Which solvable potential comes closest to a hypernuclear Woods–Saxon well?

In the continuum in three dimensions, H = −18∇² + V(r), in MeV and fm, with V(r) = −28/(1 + e^((r − 2.5)/0.625)). With n radial nodes, bound the levels (n = 0, ℓ = 0) and (n = 0, ℓ = 1) by pointwise comparison with solvable potentials. Errors, in brackets, are relative to the binding energy.

Bounds are rounded outwards (lower ones down, upper ones up). Errors and the gap come from the printed numbers.

Let U be V plus the centrifugal term. If U − W ≥ c everywhere, min–max puts each level above c plus W's level, and U − W ≤ c puts it below. Each c is proved in interval arithmetic, for rounded parameters. Only some of the forms tried are listed. On each side the last is the best, leaving aside any that barely improves on a simpler one. Errors are measured from the middle of the node count's interval.

For n = 0, ℓ = 0, U = −28/(1 + e^((r − 2.5)/0.625)), and a validated node count gives −9.773 < E < −9.772.
- The Coulomb form, W = 18[s(s − 1)/r² − b/r], has the level 18[−b²/(2n + 2s)²]. With s = 1 and b = 1.19: W = −21.42/r and U − W ≥ −9.311, tightest at r ≈ 1.7. Adding 18[−(1.19/2)²] ≈ −6.372 gives E ≥ −15.69 (61%).
- The Pöschl–Teller form, W = 18[α²s(s − 1)/sinh²(αr) − α²b(b + 1) sech²(αr)], has the level 18[−α²(b − s − 2n)²] if b > s + 2n. With α = 0.36, s = 1 and b = 3.19: W = −31.18043808 sech²(0.36r) and U − W ≥ −0.082, tightest at r ≈ 1.8 and ∞. Adding 18[−(0.36·2.19)²] ≈ −11.1883 gives E ≥ −11.28 (15%).
- From below, the search found no gain from moving s away from 1 in the Coulomb form.
- The oscillator form, W = 18[s(s − 1)/r² + b²r²], has the level 18[b(4n + 2s + 1)]. With s = 1 and b = 0.345: W = 2.14245r² and U − W ≤ −27.365, tightest at r ≈ 0.29 and 2.6. Adding 18[0.345·3] ≈ 18.630 gives E ≤ −8.73 (11%).
- Pseudoharmonic, with s = 1.01 and b = 0.352: W = 0.1818/r² + 2.230272r² and U − W ≤ −27.967, tightest at r ≈ 0.74 and 2.5. Adding 18[0.352·3.02] ≈ 19.135 gives E ≤ −8.83 (9.6%).
- Pöschl–Teller, with α = 0.19, s = 1.04 and b = 10.4: W = 0.02703168/sinh²(0.19r) − 77.040288 sech²(0.19r) and U − W ≤ 47.991, tightest at r ≈ 0.93 and 2.8. Adding 18[−(0.19·9.36)²] ≈ −56.929 gives E ≤ −8.93 (8.6%).
The gap is 24%. This is how far the two best curves lie from U:
r | 0.54 | 1.1 | 2 | 3 | 4.5
probability inside r | 2% | 14% | 52% | 84% | 98%
Pöschl–Teller, below | 3.28 | 1.54 | 0.08 | 2.96 | 3.51
Pöschl–Teller, above | 1.15 | 0.14 | 0.58 | 0.17 | 9.15

For n = 0, ℓ = 1, U = −28/(1 + e^((r − 2.5)/0.625)) + 36/r², and a validated node count gives −0.05920 < E < −0.05919.
- The search found no useful lower bound of this kind.
- Pseudoharmonic, with s = 68 and b = 0.00192: W = 82008/r² + 0.0000663552r² and U − W ≤ −4.66444, tightest at r ≈ 190. Adding 18[0.00192·137] ≈ 4.7347 gives E ≤ 0.071 (220%).